Bose–Bose mixture on the chain with third neighbours at filling 1/4 + 1/4

Each site of the infinite chain with third neighbours (short bonds join i to i + 1, and long bonds i to i + 3) holds any number of bosons a and b, with n = n_a + n_b. A site has 2 short bonds and 2 long bonds.
H = −Σ_short K_ij − ½ Σ_long K_ij + Σ u_i, with K_ij = a_i†a_j + b_i†b_j + h.c. and u = 2n_a(n_a − 1) + 2n_b(n_b − 1) + 3n_a n_b.
Bound e, the lowest energy per site at mean density ⟨n_a⟩ = 1/4 and ⟨n_b⟩ = 1/4.

Bounds and percentage ranges are rounded outwards (lower ends down, upper ends up). Gaps and other percentages come from the printed numbers.

Anderson's bound writes H as a sum of overlapping cluster Hamiltonians h, each at least its lowest level. A chemical potential handles the density: replacing u by v = u + 2n shifts e by 1. Each h conserves N = Σ n, so small N can be diagonalized (levels at or near the minimum are rounded down, to certified floors). For the tail of large N, h is bounded by a sum of one-site floors, since ±K_ij ≤ n_i + n_j, and minimizing over the composition gives u ≥ (7/4)n² − 2n.
A short bond has h = −K₁₂ + (1/3)(v₁ + v₂). On |a, b⟩, |ab, 0⟩ (symmetrized) it is [4/3, −2; −2, 7/3]. For N = 0…2 the lowest levels, with their (N_a, N_b), are 0, −0.3334 (1, 0), −0.228 (1, 1). For whole n the floor is (7/12)n² − n ≥ 0.7n − 67/60 on each end, so h ≥ 0.7N − 67/30, which is at least −0.1334 from N = 3 on.
A long bond has 1/2 times the h of a short bond.
So e ≥ −1 − 0.3334 − 0.1667 ≥ −1.501.

For the star of bonds around a site, let h be 0.55u + 1.02n at the centre, plus the mean of 0.29u + 0.67n − K over its 2 short neighbours, plus the mean of 0.16u + 0.29n − 0.5K over its 2 long neighbours. For N = 0…6 the lowest levels, with their (N_a, N_b), are 0, −0.221 (1, 0), −0.3231 (1, 1), −0.3234 (2, 1), −0.252 (2, 2), −0.088 (3, 2), 0.152 (3, 3), and none is below 0.485 from there to N = 9. For whole n the floor is 0.9625n² − 1.58n ≥ 0.3n − 0.9175 on the centre, 0.25375n² − 0.455n ≥ 0.3n − 0.50125 on each of 2 tips and 0.14n² − 0.265n ≥ 0.3n − 0.57 on each of 2 tips, so h ≥ 0.3N − 3.06, which is at least −0.06 from N = 10 on. The stars add up to H with u replaced by u + 1.98n, so e ≥ −0.99 − 0.3234 ≥ −1.314.

Trial states bound e from above. The best Gutzwiller product of one-site states that was found has probabilities P(0), P(1), … ≈ 0.556, 0.390, 0.052, 0.002, <0.001, … with |⟨a⟩| = 0.48 and |⟨b⟩| = 0.48. From its unrounded amplitudes, on-site energy 0.202 and hopping −1.408 give e ≤ −1.206. Products of clusters of 2 sites, holding 1/2 of the short bonds, give −1.214. Matrix-product states of bond dimension 2, 4 and 8 give −1.239, −1.245 and −1.247.

In the table, a cluster's bonds first have equal weights within a class, each with its share of its ends. Then each u, n_a, n_b and bond gets its own weight. The chemical potential is optimized for every entry. Sectors up to the listed N are certified one by one, on symmetric states, which hold the lowest level by Perron–Frobenius. Gaps from the reweighted bounds to −1.247 are relative to T = 1.41, the size of the hopping energy in the matrix-product state.
clusters | sites | N ≤ | states in the largest sector | e ≥ (equal) | e ≥ (reweighted) | gap | seconds
bonds | 2, 2 | 18 | 50 | −1.501 | −1.501 | 18% | 1
pairs of adjacent bonds of one class | 3, 3 | 5 | 32 | −1.371 | −1.370 | 8.7% | 0.2
4-rings | 4, 4 | 6 | 200 | −1.361 | −1.361 | 8.1% | 0.6
4 consecutive sites | 4 | 6 | 200 | −1.361 | −1.361 | 8.1% | 0.4
stars | 5 | 9 | 2588 | −1.316 | −1.314 | 4.8% | 3
5 consecutive sites | 5 | 8 | 2468 | −1.312 | −1.312 | 4.6% | 2
6 consecutive sites | 6 | 9 | 15876 | −1.306 | −1.305 | 4.1% | 9

Once averaged over the lattice's symmetries, a state has the same ⟨n⟩, ⟨u⟩ and ⟨K⟩ throughout each class, and reweighting exploits that. The optimum of the equally weighted 6 consecutive sites has these uncertified averages:
part | averages | its best share of the class's u or K
α: 2 sites of degree 2 | ⟨n⟩ = 0.50, ⟨u⟩ = 0.125 | 0.14
β: 2 sites of degree 3 | ⟨n⟩ = 0.50, ⟨u⟩ = 0.139 | 0.43
γ: 2 sites of degree 3 | ⟨n⟩ = 0.50, ⟨u⟩ = 0.139 | 0.43
2 short bonds α–β | ⟨K⟩ = 0.97 | 0.25
2 long bonds α–γ | ⟨K⟩ = 0.96 | 0.50
2 short bonds β–γ | ⟨K⟩ = 0.96 | 0.50
1 long bond β–β | ⟨K⟩ = 0.95 | 0.50
1 short bond γ–γ | ⟨K⟩ = 0.96 | 0.25
After reweighting, ⟨u⟩ = 0.137 on sites, ⟨K⟩ = 0.96 on short bonds and ⟨K⟩ = 0.96 on long bonds. Leaving the weights of n, of u or of the bonds unoptimized gives −1.305, −1.306 or −1.306. With all weights free, also making equivalent sites agree on every P(n) up to n = 4 adds nothing visible. At the reweighted optimum (−1.305) the 6-site cluster has N = 3, and P(n) ≈ 0.541, 0.418, 0.040, 0.001, <0.001, … on a site of degree 3, against 0.548, 0.406, 0.045, 0.001, <0.001, … in the matrix-product state. Thus −1.305 ≤ e ≤ −1.247, and the Gutzwiller bound is too high by 2.9% to 7.1% of T.

With the hopping scaled by s, using reweighted 5 consecutive sites:
s | e ≥ | Gutzwiller e ≤
1/4 | −0.277 | −0.229
1/2 | −0.604 | −0.527
3/4 | −0.953 | −0.859
5/4 | −1.676 | −1.562
3/2 | −2.043 | −1.922
2 | −2.782 | −2.651
As e is concave in s, the true hopping energy at s = 1 is at least (−2.782 + 1.247)/1 = −1.535 and at most (−1.247 + 0.277)/0.75 < −1.293.